Sharing out the kinetic energy in H₁₀⁹⁺ as a pentagonal prism

Nuclei 1–5 (charge 1) are at height z = 1.2, 1.7 from the z axis, at azimuths 0°, 72°, …, 288°; nuclei 6–10 (charge 1) are at height z = −1.2, 1.7 from the z axis, at azimuths 0°, 72°, …, 288°. They are held fixed. An electron in ℝ³, at distances r₁, …, r₁₀ from them, has H = −½Δ − 1/r₁ − … − 1/r₁₀ in atomic units. How well do fragments of fewer than 10 nuclei bound its ground energy E from below?

Bounds are rounded outwards (lower ones down, upper ones up). Gaps, and the percentages of them closed, come from the printed bounds.

The point group D₅h makes all 10 sites equivalent. The distances are
site | to 1–10
1 | 1.998 (×2), 2.4, 3.12 (×2), 3.23 (×2), 4.03 (×2)

If H is an average of Hamiltonians with charges on fewer sites, E is at least the average of their ground energies, since H's ground state is a trial state for each of these fragments. If each fragment's weight is shared among its images under D₅h, it's enough to match the total charge 10 on {1–10}. Single atoms do best with charge 10 each, which gives E ≥ −50. For more sites, a search with linear programs picks weights, and charges in steps of 0.5. Beyond pairs it skips some sets of sites, favouring the most spread out. Pairs are certified in spheroidal coordinates, larger fragments by Birman–Schwinger.

With nearest-neighbour pairs:
−½Δ − 5/r₁ − 5/r₂ (sites 1.998 apart) ≥ −15.02, weight 1
Its images average to H, so E ≥ −15.02.

With all pairs:
−½Δ − 5/r₁ − 5/r₈ (sites 4.03 apart) ≥ −13.75, weight 1
Its images average to H, so E ≥ −13.75.

With triples:
−½Δ − 3/r₁ − 3/r₃ − 3/r₉ (sites 3.23, 4.03, 3.12 apart) ≥ −6.54, weight 1/3
−½Δ − 3.5/r₁ − 3.5/r₃ − 3.5/r₉ ≥ −8.60, weight 2/3
The charges add up: (1/3)(9) + (2/3)(10.5) = 10 on {1–10}. So E ≥ −(1/3)(6.54) − (2/3)(8.60) ≥ −7.92.

With quadruples:
−½Δ − 2.5/r₁ − 2.5/r₃ − 2.5/r₇ − 2.5/r₉ (sites 3.23, 3.12, 4.03, 3.12, 3.12, 3.23 apart) ≥ −5.67, weight 1
Its images average to H, so E ≥ −5.67.

With quintuples:
−½Δ − 2/r₁ − 2/r₂ − 2/r₄ − 2/r₈ − 2/r₁₀ (sites 1.998 or more apart) ≥ −5.06, weight 1
Its images average to H, so E ≥ −5.06.

With sextuples:
−½Δ − 1.5/r₁ − 1.5/r₂ − 1.5/r₄ − 1.5/r₆ − 1.5/r₈ − 1.5/r₉ (sites 1.998 or more apart) ≥ −4.09, weight 2/3
−½Δ − 2/r₁ − 2/r₂ − 2/r₄ − 2/r₆ − 2/r₈ − 2/r₉ ≥ −5.83, weight 1/3
The charges add up: (2/3)(9) + (1/3)(12) = 10 on {1–10}. So E ≥ −(2/3)(4.09) − (1/3)(5.83) ≥ −4.67.

All 10 nuclei together, with 18 Sturmian shells each, give −4.3120 ≤ E ≤ −4.3102 in 3.6 s. Gaps are measured from −4.3102.
fragments | site sets tried | lower | gap/(−E) | previous gap closed | added time
atoms | 1 | −50 | 1060% | – | –
nearest-neighbour pairs | 1 | −15.02 | 248% | 77% | 60 ms
all pairs | 5 | −13.75 | 219% | 12% | 0.3 s
triples | 4 | −7.92 | 84% | 62% | 7.2 s
quadruples | 4 | −5.67 | 32% | 62% | 11 s
quintuples | 4 | −5.06 | 17% | 45% | 16 s
sextuples | 4 | −4.67 | 8.3% | 52% | 15 s
About 11% of the last gap is slack in the fragments' own floors, judging by uncertified energies.

By weight, the chosen pairs are 4.03 apart, against 3.02 over all 45 pairs. Searching again without one pair and its equivalents takes −13.75 to −14.05 for {1,8}. The pair bound lets each fragment choose its own state, with these uncertified moments:
state | ⟨−½Δ⟩ | ⟨1/r⟩ at 1–10
{1,8}, charges 5, 5 | 12.5 | 2.62
all 10 | 0.46 | 0.477
On average they pay 12.5 of kinetic energy for 26.3 of attraction, where the real state pays 0.46 for 4.8.

The nuclei repel by at least 15.86, so the −15.02 from nearest-neighbour pairs, unlike the atoms' bound, puts this geometry above −0.5, the energy of hydrogen and 9 distant bare nuclei.